Error bounds on the number of promoted electrons in NH₂CHCHBH₂

C₂H₆BN is the planar all-trans zigzag NH₂–CH–CH–BH₂, numbered 1 to 4 in that order. Its chain bonds lie in the yz plane at ±30° to +y, with the even atoms towards +z, and all its angles are 120°. It has N1–C2 = 1.36, C2–C3 = 1.38, C3–B4 = 1.51, N–H = 1.01, C–H = 1.09 and B–H = 1.19 Å. Ĥ is the Coulomb Hamiltonian of 4 π electrons (26 more are frozen) in 4 orbitals: π₁² π₂² of Hartree–Fock (RHF) in cc-pVDZ, and the 2 virtual π combinations closest to the STO-3G space. Its rounded integrals define a finite-basis problem, not the continuum one. Energies are in mEh, with totals counted from E(RHF) = −158.346 Eh. The Fock levels are π₁ −514 (65% on N1), π₂ −314 (52% on C3), π₃ 202 (49% on B4) and π₄ 393. Percentages are uncertified weights of orbitals on atoms and, below, of vectors in excitations i → a of the RHF determinant (only the largest are listed).

ψ is the lowest of 20 ¹A′ states (in Cs), and A is the number of promoted electrons, the total occupation of the orbitals that RHF leaves empty. Operators are projected on these states. Atomic orbitals are the valence STO-3G functions, projected on the active orbitals and Löwdin-orthogonalized. Enclose ⟨A⟩ in ψ from the means E, a and standard deviations σ, Δ of Ĥ, A in trial states φ: the normalized Møller–Plesset wavefunctions through a given order. A sharp floor under the second level may be used. Bounds are rounded outwards. Widths are taken from the printed bounds; other table entries, intermediate steps and diagnostics use unrounded values.

As an exception, ratios quoted in the text come from the printed numbers. Bounds on sin θ are rounded up, and the worst-case cos θ down.

The one-electron matrix of A has the rounded eigenvalues 0 (×2), 1 (×2). Filling the unrounded ones from either end with 2 pairs gives A₋ = 0 ≤ A ≤ A₊ = 4. The determinant is an eigenstate of A, with Δ = 0, and its σ² = 132² is 29% π₂² → π₄², 23% π₂² → π₃² and 15% π₁² → π₃². The second ¹A′ level (90% π₂ → π₃), rounded down, is β = 261. A verified Cholesky factorization of Ĥ − β plus a rank-one term proves that only ψ lies below it (this step needs the whole matrix, and is not timed below).

Write ψ = φ cos θ + χ sin θ, with χ ⊥ φ. Any admixture of levels above β adds to the spread of φ's energy, so (Temple, Eckart) tan θ ≤ σ/(β − E), which for order 1 is 43.64/(261 + 16.9): at worst, sin θ = 0.1552 and cos θ = 0.9878. If B ⪰ 0 has mean b in φ, Cauchy–Schwarz gives ⟨B⟩ ≥ ⟨ψ|B|φ⟩²/b ≥ (b cos θ − Δ sin θ)²/b for a positive bracket (Weinhold). Here a = 0.020 and Δ = 0.1994. For B = A the bracket is 0.020×0.9878 − 0.1994×0.1552 = −0.011, which adds nothing to A₋. For B = 4 − A the bracket is 3.980×0.9878 − 0.1994×0.1552 = 3.900, so ⟨A⟩ ≤ 4 − 3.900²/3.980 ≈ 0.18.

The same steps for each trial state, with the milliseconds taken to find it, give:
φ | dimension | ms | E | σ | a | Δ | sin θ ≤ | lower | upper
RHF | 1 | <0.1 | 0.0 | 132 | 0.000 | 0 | 0.452 | A₋ | 0.82
order 1 | 15 | <0.1 | −16.9 | 43.6 | 0.020 | 0.199 | 0.156 | A₋ | 0.18
order 2 | 20 | 0.1 | −18.9 | 17.1 | 0.034 | 0.259 | 0.0610 | 0.009 | 0.081
order 3 | 20 | 0.1 | −19.3 | 7.12 | 0.041 | 0.281 | 0.0254 | 0.027 | 0.058
order 4 | 20 | 0.2 | −19.4 | 3.08 | 0.043 | 0.290 | 0.0110 | 0.037 | 0.051
order 6 | 20 | 0.2 | −19.4 | 0.637 | 0.0450 | 0.295 | 0.00228 | 0.0436 | 0.0464
order 8 | 20 | 0.3 | −19.4 | 0.148 | 0.04530 | 0.296 | 0.000528 | 0.04498 | 0.04562

Every other configuration has A ≥ 1, so the RHF determinant has a weight of at least 0.95438 in ψ. The width at order 8 is 1.4% of 0.0454, the distance from RHF's 0 to the uncertified true 0.0454.

Diagonalization (uncertified) gives E₀ = −19.38 and ⟨A⟩ = 0.045372, and locates the slack. For some of the trial states, the table compares the bound on sin θ that an exact E₀ would allow with the true value, and then shows what the error χ is made of and how much it changes ⟨A⟩:
φ | E − E₀ | Eckart's √((E − E₀)/(β − E₀)) | true sin θ | χ | cosine of χ and (A − a)φ | linear term, sin 2θ ⟨χ, Aφ⟩ | ⟨A⟩ − a
order 1 | 2.5 | 0.095 | 0.061 | 73% doubles | 0.77 | 0.019 | 0.025
order 2 | 0.44 | 0.040 | 0.028 | 55% doubles | 0.68 | 0.010 | 0.011
order 3 | 0.085 | 0.018 | 0.014 | 54% singles | 0.59 | 0.0045 | 0.0048
order 4 | 0.018 | 0.0080 | 0.0066 | 60% singles | 0.52 | 0.0020 | 0.0020
order 6 | 0.00088 | 0.0018 | 0.0016 | 66% singles | 0.40 | 0.00037 | 0.00038

At order 2, the bound on sin θ is 2.2 times the truth: it allows for an error only 280 above E₀, while the root-mean-square excitation is 605.

With order 8's sin θ ≤ 0.000528, other observables are bounded too:
observable | range | RHF | a | Δ | lower | upper
π population of C2, the number of electrons in its atomic orbital | [0, 2] | 0.7967 | 0.8432 | 0.619 | 0.8425 | 0.8439
quadrupole moment Θ_xx, ½Σq(3x² − r²) over all charges q, about the centre of nuclear charge (in ea₀²) | [−10.9, 11.7] | −2.6688 | −2.6563 | 2.79 | −2.6593 | −2.6533

Varying C2–C3, with new orbitals, order 8 gives:
C2–C3 | β − E | σ | sin θ ≤ | range | a | Δ | lower | upper
1.20 Å | 318 | 0.0890 | 0.000280 | [0, 4] | 0.03521 | 0.262 | 0.03505 | 0.03536
1.38 Å | 280 | 0.148 | 0.000528 | [0, 4] | 0.04530 | 0.296 | 0.04498 | 0.04562
1.50 Å | 252 | 0.168 | 0.000667 | [0, 4] | 0.04935 | 0.308 | 0.04894 | 0.04977
1.70 Å | 212 | 0.178 | 0.000838 | [0, 4] | 0.0487 | 0.306 | 0.0482 | 0.0493

So ⟨A⟩ rises at each step up to 1.50 Å.